A local average in the hard-core lattice gas on a three-dimensional net with coordination 5 and 6

The infinite net has sites A, B, C and D in each cell (x,y,z). The bonds are A–B, A–B(1,0,0), A–D, A–D(0,1,0), A–D(0,0,−1), A–D(0,1,−1), B–C, B–C(0,1,0), B–C(0,0,−1), C–D, C–D(−1,0,0) and their translates, where a bare letter means cell 0. Each site holds n = 0 or 1 particles. The Boltzmann weight has a factor (1 − nᵢnⱼ) for each bond and (1/2)^nᵢ for each site. Bound ⟨nᵢ⟩ on site C, averaged over the lattice's symmetries, in any periodic Gibbs state.

Bounds are rounded outwards (lower ones down, upper ones up), and the gaps between them come from the printed numbers.

Averaging over lattice symmetries keeps a state Gibbs. In a Gibbs state any finite set of free sites has Boltzmann probabilities given its boundary (the Dobrushin–Lanford–Ruelle equations), but the boundary's distribution is unknown. So any quantity's average lies between its least and greatest conditional mean, and terms that average to zero by symmetry may be added to it first. The tables give these conditional means, with one boundary state for each distinct row of means, and in each ⟨X⟩ is the wanted average. Boundary states that break an exclusion, or leave the free sites no allowed state, cannot occur and are left out.

Let site 0 = B be free, with the boundary 1 = A, 2 = A(−1,0,0), 3 = C, 4 = C(0,1,0), 5 = C(0,0,−1). Take X = n₀ and Y = n₃. By symmetry ⟨X⟩ = ⟨Y⟩.
boundary | odds 0:1 | X | Y | X − (X − Y) | X − (1/4)(X − Y)
00000 | 2:1 | 1/3 | 0 | 0 | 1/4
00001 | 1:0 | 0 | 0 | 0 | 0
00100 | 1:0 | 0 | 1 | 1.000 | 1/4
X − (X − Y) is least at 00000 and 00001, so ⟨X⟩ ≥ 0. X − (1/4)(X − Y) is greatest at 00000 and 00100, so ⟨X⟩ ≤ 1/4.

Let sites 0 = B and 1 = C be free, with the boundary 2 = A, 3 = A(−1,0,0), 4 = C(0,1,0), 5 = C(0,0,−1), 6 = B(0,−1,0), 7 = B(0,0,1), 8 = D, 9 = D(−1,0,0). Take X = (n₀ + n₁)/2 and Y = (n₄ + n₅ + n₆ + n₇)/4. By symmetry ⟨X⟩ = ⟨Y⟩.
boundary | odds 00:01:10 | X | Y | X − (X − Y) | X − (1/7)(X − Y)
00000000 | 2:1:1 | 1/4 | 0 | 0 | 3/14
00000001 | 2:0:1 | 1/6 | 0 | 0 | 0.143
00000100 | 2:0:1 | 1/6 | 1/4 | 0.250 | 0.179
00001100 | 2:0:1 | 1/6 | 1/2 | 0.500 | 3/14
00010001 | 1:0:0 | 0 | 1/4 | 0.250 | 0.036
00010100 | 1:0:0 | 0 | 1/2 | 0.500 | 0.071
00011100 | 1:0:0 | 0 | 3/4 | 0.750 | 0.107
00111100 | 1:0:0 | 0 | 1 | 1.000 | 0.143
01000010 | 1:0:0 | 0 | 0 | 0 | 0
X − (X − Y) is least at 00000000, 00000001 and 01000010, so ⟨X⟩ ≥ 0. X − (1/7)(X − Y) is greatest at 00000000 and 00001100, so ⟨X⟩ ≤ 3/14.

Using every such identity gives a linear program for the boundary states' probabilities. Each row below adds one set of free sites, which replaces any that it contains. Gaps are relative to |⟨nᵢ⟩|, which is 0.160 at the Monte Carlo estimate.
region added | unknowns | ⟨nᵢ⟩ ≥ | ⟨nᵢ⟩ ≤ | gap | time
each single site | 54 | 0.090 | 0.250 | 100% | 0.02 s
B, C | 70 | 0.090 | 0.215 | 78% | 0.02 s
C(0,0,−1), B | 122 | 0.090 | 0.189 | 62% | 0.03 s
A, B | 230 | 0.119 | 0.181 | 39% | 0.06 s
B, C(0,1,0), B(0,1,1) | 446 | 0.128 | 0.181 | 33% | 0.1 s
B, C, B(0,0,1) | 892 | 0.135 | 0.181 | 29% | 0.6 s

In row 4, the range is [0.000, 0.334] from one region and its own symmetries alone, [0.111, 0.215] with identities between single sites and [0.119, 0.190] with those between pairs. With the weight (1/2)^(nᵢ) changed to w^(nᵢ), row 4 gives [0.089, 0.106] at w = 1/5, [0.107, 0.145] at w = 1/3, [0.124, 0.210] at w = 2/3 and [0.127, 0.230] at w = 4/5.